How much charge puts LiH³⁺'s 5gγ level at −25/128?

An electron in ℝ³ has H = −½Δ − λ(3/r_A + 1/r_B) in atomic units, with A and B fixed 8 apart. 5gγ is the lowest level with axial angular momentum 4. We enclose the coupling λ at which its energy is −25/128.

Bounds are rounded outwards (lower ones down, upper ones up), and the denominator ⟨P·WP⟩ is rounded down. Gaps come from the printed bounds.

Put ξ = (r_A+r_B)/8, η = (r_B−r_A)/8 and ψ = (x+iy)⁴e^(−2.5ξ)P(ξ,η), with AB along z. Times 2r_Ar_B, the equation becomes LP = λWP, with W = 32ξ + 16η ≥ 16 and
LP = −(ξ²−1)(P_ξξ − 5P_ξ) − 10ξ(P_ξ − 2.5P) − (1−η²)(P_ηη − 6.25P) + 10ηP_η.
L is symmetric for the weight [(ξ²−1)(1−η²)]⁴e^(−5ξ), under which ξ and η are independent, with ⟨ξ⟩ = 8359/3630, ⟨ξ²⟩ = 10174/1815, ⟨ξ³⟩ = 87331/6050, ⟨ξ⁴⟩ = 1784513/45375, ⟨η²⟩ = 1/11, ⟨η⁴⟩ = 3/143, ⟨η⁶⟩ = 1/143, ⟨η⁸⟩ = 7/2431 and ⟨η¹⁰⟩ = 63/46189.

λ is the lowest eigenvalue of this problem, and Temple's bound needs a floor ρ under the second. The values of 1/λ are the eigenvalues of the attraction relative to −½Δ + 25/128. For one charge Z they are (8/5)Z times 1/5 (once), 1/6, 1/7, …, from hydrogen's levels at m = 4. By Weyl's inequality, the sum's second is at most A's second plus B's first. So 1/λ₂ ≤ (24/5)(1/6) + (8/5)(1/5), and ρ = 25/28 will do. Adding the two top ones already gives λ ≥ 25/32.

L acts as
L(1) = 6.25 + 25ξ − 6.25η²,
L(η) = 16.25η + 25ξη − 6.25η³,
L(η²) = −2 + 28.25η² + 25ξη² − 6.25η⁴,
L(ξ) = −5 − 3.75ξ + 30ξ² − 6.25ξη²,
L(ξη³) = −6ξη − 5η³ + 32.25ξη³ + 30ξ²η³ − 6.25ξη⁵,
so P = 7 + ξ + 12η + 9η² + 2ξη³ has LP = 20.75 + 171.25ξ + 195η + 30ξ² + 288ξη + 210.5η² + 218.75ξη² − 85η³ + 64.5ξη³ − 56.25η⁴ + 60ξ²η³ − 12.5ξη⁵ and WP = 224ξ + 112η + 32ξ² + 400ξη + 192η² + 288ξη² + 144η³ + 64ξ²η³ + 32ξη⁴.
Then ⟨P·LP⟩/⟨P·WP⟩ ≈ 7866.270/9440.606, the mean, is between 0.83323 and 0.83324, so λ ≤ 0.83324. The residual f = LP − 0.83WP is
20.75 − 14.67ξ + 102.04η + 3.44ξ² − 44ξη + 51.14η² − 20.29ξη² − 204.52η³ + 64.5ξη³ − 56.25η⁴ + 6.88ξ²η³ − 26.56ξη⁴ − 12.5ξη⁵.
Averaged over η, f² is about 961.71 − 1198.4ξ + 569.56ξ² − 124.44ξ³ + 12.165ξ⁴, and its exact coefficients give ⟨f²⟩ ≤ 76.8. The variance is at most ⟨f²/W⟩/⟨P·WP⟩, and W ≥ 16 puts that under 76.8/(16×9440.606) ≤ 0.000509. Temple's bound, mean − variance/(ρ − mean), is λ ≥ 0.83323 − 0.000509/(25/28 − 0.83324) ≥ 0.8246.

Goerisch's device recovers what W ≥ 16 wastes: for any polynomial w, ⟨f²/W⟩ ≤ 2⟨fw⟩ − ⟨Ww²⟩ + ⟨(f−Ww)²⟩/16. From 4.80 at w = 0, the best w of degrees (0,1) in ξ and η gives 3.48 (λ ≥ 0.82704), (1,2) gives 1.79 (λ ≥ 0.83004), (1,4) gives 1.19 (λ ≥ 0.83111), (2,6) gives 0.984 (λ ≥ 0.83148) and (4,8) gives 0.957 (λ ≥ 0.83152).

At w = 0, dropping any term but the 7 from 7 + ξ + 12η + 9η² + 2ξη³ leaves [0.424, 0.854] without 12η, [0.722, 0.838] without 9η², [0.810, 0.835] without ξ and [0.813, 0.834] without 2ξη³.

Lehmann's method maximizes Temple's bound over all P of given degrees in ξ and η, still with ρ = 25/28. The small w has the same degrees as P, and the large w, which the gap refers to, one more in ξ and two more in η. Each row raises whichever degree turns out to help more.
degrees | λ ≥ (small w) | λ ≥ (large w) | λ ≤ | gap/λ | time
(0,0) | 0.389 | 0.743 | 0.859 | 14% | 1 ms
(0,1) | 0.767 | 0.816 | 0.838 | 2.6% | 2 ms
(0,2) | 0.8140 | 0.8280 | 0.8340 | 0.72% | 3 ms
(1,2) | 0.8264 | 0.8306 | 0.8332 | 0.31% | 8 ms
(1,3) | 0.83170 | 0.83245 | 0.83281 | 0.043% | 10 ms
(1,4) | 0.83241 | 0.83266 | 0.83278 | 0.014% | 20 ms
(2,4) | 0.832692 | 0.832746 | 0.832769 | 0.0028% | 40 ms
(2,5) | 0.8327418 | 0.8327591 | 0.8327677 | 0.0010% | 60 ms
(3,5) | 0.8327625 | 0.8327657 | 0.8327672 | 0.00018% | 0.1 s

By scaling, charges 3 and 1 at the distance 8λ have the energy (−25/128)/λ². By the virial theorem, distance times energy falls as they part, so LiH³⁺ at 8 has 5gγ below (−25/128)/0.832768 ≤ −0.2345.